Bounds from concavity in the spinless t–V model on the honeycomb lattice at n = 1/4

Spinless fermions move on an infinite two-dimensional lattice with sites A and B in each cell. Each cell's bonds, with the far end's cell offset in brackets, are A–B, B–A(1,0), B–A(0,1). Each site has three bonds.

  H = Σ_bonds [−t T_ij + V n_i n_j],

with T_ij = c†_i c_j + h.c. and n_i = c†_i c_i. Here t = 1 and V = 2. There are n = 1/4 fermions per site, or 1/2 per cell, and e is the ground-state energy per site. What do energy bounds at other values of V prove about w = ⟨∂H/∂V⟩ per site, in any ground state at V = 2?

Bounds on e and w are rounded outwards (lower ones down, upper ones up), and a tiny safety margin can shift even round values. Gaps come from the printed numbers.

Here w = 1.5⟨n_i n_j⟩, averaged over equivalent terms. The ground state at V = 2 is a trial state at any other V, so e(V) ≤ e(2) + (V − 2)w. A lower bound at a larger V therefore limits w from below, and one at a smaller V from above.

Lower bounds come from Anderson's argument. In a symmetry-averaged state equivalent terms have equal means, so one cell of H − μ Σ n_i has the same mean as any cluster operator h with the same total coefficient for each type of term. That mean is at least the lowest level of h over all particle numbers. All sites are equivalent. The coefficients are optimized on the sites B00 A01 B01 A10 B10 A11, and then on B00 A01 B01 A02 B02 A10 B10 A11 B11 A12 A20 B20 A21, there with T_ij and n_i n_j allowed on further pairs, in 3 s a point. Sites are named by position, so B10 is site B of cell (1,0). Upper bounds are from mean-field states or strips in matrix-product states of bond dimension up to 64. The gap between the two is given relative to the energy that the upper bound gains over uncorrelated sites, filled at random.

At V = 2, with sites numbered from 1 as listed, the coefficients on six sites, at μ = −1.17, round to
  h = −3(T_12 + T_14 + T_23 + T_36 + T_45 + T_56)/6 + 6(n_1 n_2 + n_1 n_4 + n_2 n_3 + n_3 n_6 + n_4 n_5 + n_5 n_6)/6 + 2.34(n_1 + n_2 + n_3 + n_4 + n_5 + n_6)/6.
With 0, 1, 2, … fermions the lowest levels are about 0.00, −0.610, −0.612, −0.13, 2.17, 4.95, 8.34. The proved minimum gives e ≥ [−0.6116 − 1.17 × 0.5]/2 ≥ −0.599. A separate certificate, not shown, has less rounded coefficients, and its own minimum over all particle numbers gives −0.598.

At V = 4, the coefficients on six sites, at μ = −1.03, round to
  h = −3(T_12 + T_14 + T_23 + T_36 + T_45 + T_56)/6 + 12(n_1 n_2 + n_1 n_4 + n_2 n_3 + n_3 n_6 + n_4 n_5 + n_5 n_6)/6 + 2.06(n_1 + n_2 + n_3 + n_4 + n_5 + n_6)/6.
The levels are about 0.00, −0.657, −0.655, 0.17, 4.03, 8.72, 14.06. The proved minimum gives e ≥ [−0.6567 − 1.03 × 0.5]/2 ≥ −0.586.

The table's other lower bounds, including all those on 13 sites, come from separate certificates that are not shown. Unless stated otherwise, what follows uses the better lower bound in each row.
V | lower bound, 6 sites | lower bound, 13 sites | upper bound | uncorrelated sites | gap
0 | −0.626 | −0.584 | – | – | –
0.5 | −0.616 | −0.567 | – | – | –
1 | −0.609 | −0.553 | −0.502 | 0.094 | 8.6%
1.5 | −0.603 | −0.542 | – | – | –
2 | −0.598 | −0.533 | −0.458 | 0.188 | 12%
3 | −0.591 | −0.518 | – | – | –
4 | −0.586 | −0.508 | −0.422 | 0.375 | 11%
6 | −0.579 | −0.494 | – | – | –
8 | −0.575 | −0.485 | – | – | –

The chords from V = 2 are:
  to 0: w ≤ (−0.458 + 0.584)/2 ≤ 0.063
  to 0.5: w ≤ (−0.458 + 0.567)/1.5 ≤ 0.073
  to 1: w ≤ (−0.458 + 0.553) ≤ 0.095
  to 1.5: w ≤ (−0.458 + 0.542)/0.5 ≤ 0.168
  to 3: w ≥ (−0.518 + 0.458) ≥ −0.060
  to 4: w ≥ (−0.508 + 0.458)/2 ≥ −0.025
  to 6: w ≥ (−0.494 + 0.458)/4 ≥ −0.009
  to 8: w ≥ (−0.485 + 0.458)/6 ≥ −0.005
So −0.005 ≤ w ≤ 0.063, from V = 8 and 0. The trial state has 0.044 (uncertified). With six sites the range is −0.020 to 0.084. The short chord to 3 is not the best, and over so small a step the gap 0.075 amounts to 0.075 in w.

At V = 1 the best chords go to 8 and 0: w ≥ (−0.485 + 0.502)/7 ≥ 0.002 and w ≤ (−0.502 + 0.584) ≤ 0.082, against 0.044 in the trial state.
At V = 4 the best chords go to 8 and 0: w ≥ (−0.485 + 0.422)/4 ≥ −0.016 and w ≤ (−0.422 + 0.584)/4 ≤ 0.041, against 0.009 in the trial state.
These two ranges overlap, so they do not prove that w changes at all. Concavity also fills in the table: e(2.5) is at least the average of −0.533 and −0.518, so at least −0.526, and at most −0.458 + 0.5 × (0.063) ≤ −0.426.